A donor with three different masses

The masses along x, y and z are 1, 2.5 and 4. In effective atomic units H = ½p_x² + 0.2p_y² + 0.125p_z² − 1/r. Enclose E, the lowest level with even parity under x → −x, even parity under y → −y and odd parity under z → −z, in the 3D continuum.

Bounds are rounded outwards (lower ones down, upper ones up), and each ε up to which W ≥ 0 is proved is rounded down. Gaps and percentages come from the printed numbers.

Lowering every inverse mass to 0.25 leaves a Coulomb level with n = 2, so E ≥ −1/(2·0.25·2²) ≥ −0.5000. The kinetic energy contains 0.125(p_x² + p_y² + p_z²) and 0.075(p_x² + p_y²). Each can take part of the charge, as a Coulomb problem in 3 and 2 dimensions with n ≥ 2 and 1/2. Shares in the ratio 1 : 0.0375 give E ≥ −1/2.075 ≥ −0.4820. From above, the trial function r e^(−λr) with nℓ, abs(m) = 2p, 0 has ⟨H⟩ = 0.215λ² − 0.5λ, and λ = 1.2 gives E ≤ −0.2904.

To prove E ≥ ε, show that H − ε has no negative eigenvalue. For a share t of the kinetic energy, write H − ε = [t(p² + λ²)/2 − 1/r] + W. The bracket is diagonal in the Sturmians, which are Coulomb functions with the common exponent λ and ⟨1/r⟩ = 1. Its entries are tλn − 1, with n = radial nodes + ℓ + 1, so only the first few are negative. W is a sum of squares ‖Xψ‖². Projecting each Xψ on a few Sturmians can only lower it, and leaves a finite matrix (Bazley–Fox).

Take t = 0.25, λ = 1.7 and ε = −0.3613, so that W = 0.375p_x² + 0.075p_y² + 0.00005. Drop the last term, which is positive. Let c₁ to c₈ be ψ's coefficients on (nℓ, abs(m)) = (2p, 0), (3p, 0), (4p, 0), (4f, 2), (4f, 0), (5p, 0), (5f, 2), (5f, 0). The bracket is nonnegative on all others, and on these it gives
  −0.15c₁² + 0.275c₂² + 0.7c₃² + 0.7c₄² + 0.7c₅² + 1.125c₆² + 1.125c₇² + 1.125c₈².
Projected on n ≤ 4, the term in p_x² adds
  0.2429(c₁ + (3/8)c₂ − (√10/10)c₃ − (√6/2)c₄ + (3√10/10)c₅ − (3√5/40)c₆ − (√3/4)c₇ + (3√5/20)c₈)²
  + 0.2391(c₂ − (√5/5)c₆ − (2√3/3)c₇ + (2√5/5)c₈)².
The term in p_y² adds
  0.04857(c₁ + (3/8)c₂ − (√10/10)c₃ + (√6/2)c₄ + (3√10/10)c₅ − (3√5/40)c₆ + (√3/4)c₇ + (3√5/20)c₈)²
  + 0.04781(c₂ − (√5/5)c₆ + (2√3/3)c₇ + (2√5/5)c₈)².
The sum has the diagonal 0.141, 0.603, 0.729, 1.14, 0.962, 1.19, 1.56, 1.39. Eliminating c₈ down to c₁ gives the pivots 1.39, 1.53, 1.17, 0.952, 1.07, 0.718, 0.497, 0.021. With no negative pivots, E ≥ −0.3613.

Now every square is projected on n ≤ N + 1 and ℓ ≤ max ℓ + 1. The upper bound is Rayleigh–Ritz's on n ≤ N, with its own λ, and both are checked in interval arithmetic.
N | max ℓ | functions | λ | t | lower | upper | gap/binding | seconds, given λ
2 | 1 | 1 | 1.7 | 0.24 | −0.355 | −0.290 | 0.20 | 0.08
3 | 2 | 2 | 1.6 | 0.24 | −0.351 | −0.290 | 0.19 | 0.07
4 | 3 | 5 | 1.9 | 0.18 | −0.3309 | −0.3222 | 0.027 | 0.07
6 | 5 | 14 | 1.9 | 0.18 | −0.32743 | −0.32606 | 0.0042 | 0.07
8 | 7 | 30 | 2.5 | 0.1 | −0.32678 | −0.326543 | 7.3e-4 | 0.09
11 | 10 | 70 | 2.5 | 0.1 | −0.326661 | −0.326616 | 1.4e-4 | 0.1
15 | 11 | 154 | 3 | 0.072 | −0.3266359 | −0.3266317 | 1.3e-5 | 0.2
21 | 13 | 336 | 4 | 0.04 | −0.32663329 | −0.32663278 | 1.6e-6 | 0.4
29 | 16 | 672 | 4 | 0.04 | −0.326632883 | −0.326632848 | 1.1e-7 | 2
The binding energy obeys 0.326632848 ≤ −E ≤ 0.326632883, and relative gaps use its lower end. The earlier lower bounds fall short of the best upper one by 53% (heaviest mass), 48% (split charge) and 11% (the worked projection).

At N = 15 and ε = −0.3266359, W = 0.464p_x² + 0.164p_y² + 0.089p_z² + 0.0026359. Without the term in p_x², the bound is −0.56; without p_y², the bound is −0.43; without p_z², the bound is −0.59.

Keeping only the lowest angular momenta, at N = 15 and the same λ, with t searched afresh:
max ℓ | its weight in ψ at N = 29 (uncertified) | lower | upper
1 | 0.9325 | −0.370 | −0.290
3 | 0.0630 | −0.3299 | −0.3229
5 | 0.0041 | −0.32689 | −0.32630
7 | 2.9e-4 | −0.326656 | −0.326604
9 | 2.1e-5 | −0.3266374 | −0.3266296

At N = 15 and λ = 3, a small t leaves more Sturmians with tλn < 1, and a large t makes W ≥ 0 fail sooner:
t | 1/(tλ) | W ≥ 0 is proved up to ε = | lower
0.007 | 47.6 | −0.0315 | none found
0.02 | 16.7 | −0.0900 | none found
0.04 | 8.33 | −0.1800 | −0.3266366
0.072 | 4.63 | −0.3240 | −0.3266359
0.14 | 2.38 | −0.6300 | −0.631

The best Ritz function's moments (uncertified), with the first trial's in brackets, are ⟨1/r⟩ ≈ 0.653 (0.600), ⟨x²⟩ ≈ 1.71 (1.04), ⟨y²⟩ ≈ 0.900 (1.04), ⟨z²⟩ ≈ 1.96 (3.13), ⟨p_x²⟩ ≈ 0.182 (0.288), ⟨p_y²⟩ ≈ 0.334 (0.288) and ⟨p_z²⟩ ≈ 1.35 (0.864).

Other levels, bounded the same way:
sector | level | lower | upper | level − E ≥ | ≤
even in x, even in y, even in z | 1 | −1.02811 | −1.02799 | −0.70148 | −0.70135
even in x, odd in y, even in z | 1 | −0.27527 | −0.27526 | 0.05136 | 0.05138
even in x, odd in y, odd in z | 1 | −0.14270 | −0.14269 | 0.18393 | 0.18395

The sector's lowest level of H + gp_z² is concave in g, and its slope is the mean ⟨p_z²⟩. So the chords between lower bounds at ±g and E ≤ −0.326632848 enclose that mean.
g | lower at g | lower at −g | mean ≥ | ≤
0.04 | −0.282005897 | −0.396148911 | 1.11 | 1.74
0.004 | −0.321342353 | −0.332156806 | 1.322 | 1.381
0.0004 | −0.326093606 | −0.327174493 | 1.3481 | 1.3542